Building Bazley's bound for ¹A₁, ³A₁ and ³B₂ in BeH₂⁴⁺ (isosceles triangle with apex angle 120°, R = 1.25 bohr)

Two electrons move in the continuum around fixed nuclei: H(1) and H(2) are each a distance R from Be, at an angle of 120°, where R = 1.25. In atomic units Ĥ = h₁ + h₂ + 1/r₁₂, with h = −∇²/2 − 1/r_H(1) − 4/r_Be − 1/r_H(2). Energies omit the nuclear repulsion, 2·4/1.25 + 1/2.165 ≈ 6.862. The point group is C2v, with H(1) at (0, 1.08, −0.42), Be at (0, 0, 0.21) and H(2) at (0, −1.08, −0.42). In each of the sectors ¹A₁ (totally symmetric), ³A₁ and ³B₂ (transforming like y), the levels are E₀ ≤ E₁ ≤ …, with each multiplet counted once. Which configurations carry the lower bound on E₀?

Bounds are rounded outwards (lower ones down, upper ones up). Gaps and percentages come from the printed numbers.

The states of h below −0.87 are counted by the eigenvalues above 1 of its Birman–Schwinger kernel. Expanding that in 1950 Sturmians, with a bound on the rest, shows that eigenvalue number 31 is at most 0.935, so there are only 30: 13×a₁ + 7×b₂ + 7×b₁ + 3×a₂. Gaussian orbitals |i⟩ approximate those, and 4×b₂ + 7×a₁ + 3×b₁ + a₂ more, marked °, allow for correlation. Bounds on their residuals prove h ≥ Σ eᵢ|i⟩⟨i| − 0.87(1 − P), where P projects on all 45. These are the main ones used below, with their radius about the centre of charge, their mean inverse distance from each kind of centre (which shows where they sit) and their e:

orbital | √⟨r²⟩ | ⟨1/r_H(1)⟩ | ⟨1/r_Be⟩ | e
1a₁ | 0.476 | 0.80 | 4.00 | −9.606
1b₂ | 1.20 | 1.03 | 1.05 | −3.832
2a₁ | 1.22 | 0.99 | 1.13 | −3.789
3a₁ | 1.4 | 0.60 | 1.10 | −3.140
2b₂ | 1.8 | 0.71 | 0.71 | −2.087
4a₁ | 1.9 | 0.72 | 0.65 | −2.084
5a₁ | 2.2 | 0.54 | 0.62 | −1.856
3b₂ | 2.5 | 0.50 | 0.56 | −1.780
6a₁ | 2.5 | 0.48 | 0.57 | −1.763
7a₁ | 3.0 | 0.37 | 0.54 | −1.569
4b₂ | 3.2 | 0.44 | 0.40 | −1.194
11a₁ | 4.1 | 0.32 | 0.36 | −1.066
7b₂ | 4.5 | 0.30 | 0.33 | −1.028
12a₁ | 4.4 | 0.29 | 0.33 | −1.025
13a₁ | 5.0 | 0.24 | 0.32 | −0.937
8b₂° | 2.7 | 0.71 | 0.71 | −0.507
14a₁° | 2.8 | 0.68 | 0.76 | −0.473
16a₁° | 2.9 | 0.60 | 0.82 | −0.274
9b₂° | 2.3 | 1.04 | 0.85 | −0.193
20a₁° | 0.80 | 0.84 | 6.02 | 6.015

Without repulsion a configuration has its bare energy, the sum of its e. A state with an electron outside P is only known to lie above −9.606 − 0.87 = −10.476, a ceiling on every bound from these orbitals. Bazley's projection restores part of the repulsion: by Cauchy–Schwarz, 1/r₁₂ is at least the operator that is (Q r₁₂ Q)⁻¹ on a set Q of configurations and 0 elsewhere, so that replacement lowers every level. A bound is set either by an eigenvalue of the matrix inside Q or by something left outside. Q starts from the lowest configuration. Each later step adds the lowest one outside if that holds the bound down, and otherwise the one that gains most at that step. The first few give a certificate: with their bare energies D on a diagonal and a rounded matrix M ≥ Q r₁₂ Q, completing squares in D + M⁻¹ − x leaves as many negative ones as there are eigenvalues below x. That is done with the exact M⁻¹ and shown rounded, without terms under 0.0005, and rounding M and x can leave it a little below the table's row for the same configurations. The conclusions use each table's last row, and not these short certificates.

¹A₁ has 20·21/2 (a₁⊗a₁) + 11·12/2 (b₂⊗b₂) + 10·11/2 (b₁⊗b₁) + 4·5/2 (a₂⊗a₂) = 341 configurations. From above, 128 correlated Gaussians give −16.8683, which leaves 2.3437 to recover from bare (1a₁)².

added to Q | its bare energy | bound set by | E₀ ≥ | recovered
(1a₁)² | −9.606 − 9.606 = −19.212 | Q's matrix | −17.387 | 77.9%
1a₁ 2a₁ | −9.606 − 3.789 = −13.395 | Q's matrix | −17.349 | 79.5%
1a₁ 20a₁° | −9.606 + 6.015 = −3.591 | Q's matrix | −17.309 | 81.2%
1a₁ 3a₁ | −9.606 − 3.140 = −12.746 | Q's matrix | −17.277 | 82.6%
1a₁ 16a₁° | −9.606 − 0.274 = −9.880 | Q's matrix | −17.261 | 83.2%
1a₁ 7a₁ | −9.606 − 1.569 = −11.175 | Q's matrix | −17.244 | 84.0%
1a₁ 13a₁ | −9.606 − 0.937 = −10.543 | Q's matrix | −17.226 | 84.7%
all 341 |  | Q's matrix | −17.021 | 93.5%

For the first three, with x = −17.315:

rows of M | rows of M⁻¹, to four decimals | diagonal of D + M⁻¹ − x
0.549  −0.129  −0.085 | 1.9120  0.2109  0.2645 | 0.0150
−0.129  1.247  −0.062 | 0.2109  0.8289  0.1044 | 4.7489
−0.085  −0.062  0.664 | 0.2645  0.1044  1.5496 | 15.2736

The quadratic form is about 15.274(v₃ + 0.017v₁ + 0.007v₂)² + 4.748(v₂ + 0.044v₁)² + 0.0012v₁². Outside Q nothing is below 1a₁ 3a₁ at −12.746, so E₀ ≥ −17.315, against the table's −17.309.

³A₁ has 20·19/2 (a₁⊗a₁) + 11·10/2 (b₂⊗b₂) + 10·9/2 (b₁⊗b₁) + 4·3/2 (a₂⊗a₂) = 296 configurations. From above, 256 correlated Gaussians give −12.5384, which leaves 0.8566 to recover from bare 1a₁ 2a₁.

added to Q | its bare energy | bound set by | E₀ ≥ | recovered
1a₁ 2a₁ | −9.606 − 3.789 = −13.395 | 1a₁ 3a₁ | −12.746 | 75.8%
1a₁ 3a₁ | −9.606 − 3.140 = −12.746 | Q's matrix | −12.628 | 89.5%
1a₁ 5a₁ | −9.606 − 1.856 = −11.462 | Q's matrix | −12.616 | 90.9%
1a₁ 6a₁ | −9.606 − 1.763 = −11.369 | Q's matrix | −12.607 | 92.0%
1a₁ 14a₁° | −9.606 − 0.473 = −10.079 | Q's matrix | −12.601 | 92.7%
1a₁ 11a₁ | −9.606 − 1.066 = −10.672 | Q's matrix | −12.596 | 93.3%
1a₁ 12a₁ | −9.606 − 1.025 = −10.631 | Q's matrix | −12.592 | 93.7%
all 296 |  | Q's matrix | −12.547 | 99.0%

For the first three, with x = −12.617:

rows of M | rows of M⁻¹, to four decimals | diagonal of D + M⁻¹ − x
1.303  −0.091  −0.253 | 0.7895  0.0579  0.0929 | 0.0115
−0.091  1.330  −0.055 | 0.0579  0.7569  0.0258 | 0.6279
−0.253  −0.055  2.184 | 0.0929  0.0258  0.4693 | 1.6243

The quadratic form is about 1.624(v₃ + 0.057v₁ + 0.016v₂)² + 0.627(v₂ + 0.090v₁)² + 0.0012v₁². Outside Q nothing is below 1a₁ 4a₁ at −11.690, so E₀ ≥ −12.617, against the table's −12.616.

³B₂ has 20·11 (a₁⊗b₂) + 10·4 (b₁⊗a₂) = 260 configurations. From above, 256 correlated Gaussians give −12.5327, which leaves 0.9053 to recover from bare 1a₁ 1b₂.

added to Q | its bare energy | bound set by | E₀ ≥ | recovered
1a₁ 1b₂ | −9.606 − 3.832 = −13.438 | Q's matrix | −12.634 | 88.8%
1a₁ 3b₂ | −9.606 − 1.780 = −11.386 | Q's matrix | −12.616 | 90.8%
1a₁ 2b₂ | −9.606 − 2.087 = −11.693 | Q's matrix | −12.610 | 91.5%
1b₂ 3a₁ | −3.832 − 3.140 = −6.972 | Q's matrix | −12.605 | 92.0%
1a₁ 7b₂ | −9.606 − 1.028 = −10.634 | Q's matrix | −12.600 | 92.6%
1a₁ 9b₂° | −9.606 − 0.193 = −9.799 | Q's matrix | −12.593 | 93.3%
1a₁ 8b₂° | −9.606 − 0.507 = −10.113 | Q's matrix | −12.587 | 94.0%
all 260 |  | Q's matrix | −12.543 | 98.9%

For the first three, with x = −12.611:

rows of M | rows of M⁻¹, to four decimals | diagonal of D + M⁻¹ − x
1.244  −0.295  −0.172 | 0.8383  0.1006  0.0766 | 0.0113
−0.295  2.405  0.071 | 0.1006  0.4284  −0.0073 | 1.6534
−0.172  0.071  1.790 | 0.0766  −0.0073  0.5663 | 1.4843

The quadratic form is about 1.653(v₂ + 0.061v₁ − 0.004v₃)² + 1.484(v₃ + 0.052v₁)² + 0.0012v₁². Outside Q nothing is below 1a₁ 4b₂ at −10.800, so E₀ ≥ −12.611, against the table's −12.610.

Taking out of the full Q every configuration with an orbital of one symmetry lowers the bounds by:

orbitals | ¹A₁ | ³A₁ | ³B₂
a₁ | 2.191 (to bare (1a₁)²) | 0.848 (to bare 1a₁ 2a₁) | 0.895 (to bare 1a₁ 1b₂)
b₂ | 0.036 | 0.008 | 0.895 (to bare 1a₁ 1b₂)
b₁ | 0.034 | 0.005 | 0.004
a₂ | 0.001 | under 0.001 | 0.004

The full bounds took 22 s. In the vector that attains each (uncertified), the slack comes from the projected repulsion and from replacing h by e. Those two parts reach from the unrounded bound up to that vector's own true energy, and so need not add up to the gap to the Gaussians' upper bound. That gap is also given relative to the ionization energy (the ion's ground energy, from a separate trial function, less this level's upper bound: −9.604 + 16.868 = 7.264 for ¹A₁, −9.604 + 12.538 = 2.934 for ³A₁, −9.604 + 12.532 = 2.928 for ³B₂).

sector | leading weights | true − projected repulsion | ⟨h₁ + h₂⟩ − bare | gap
¹A₁ | (1a₁)² 0.988, 1a₁ 2a₁ 0.0048, 1a₁ 3a₁ 0.0029 | 2.2514 − 2.0935 = 0.1579 | 0.0087 | 0.1527 (2.1%)
³A₁ | 1a₁ 2a₁ 0.976, 1a₁ 3a₁ 0.010, 1a₁ 5a₁ 0.0060 | 0.8137 − 0.8083 = 0.0054 | 0.0041 | 0.0086 (0.29%)
³B₂ | 1a₁ 1b₂ 0.982, 1a₁ 3b₂ 0.0088, 1a₁ 2b₂ 0.0051 | 0.8604 − 0.8541 = 0.0063 | 0.0044 | 0.0103 (0.35%)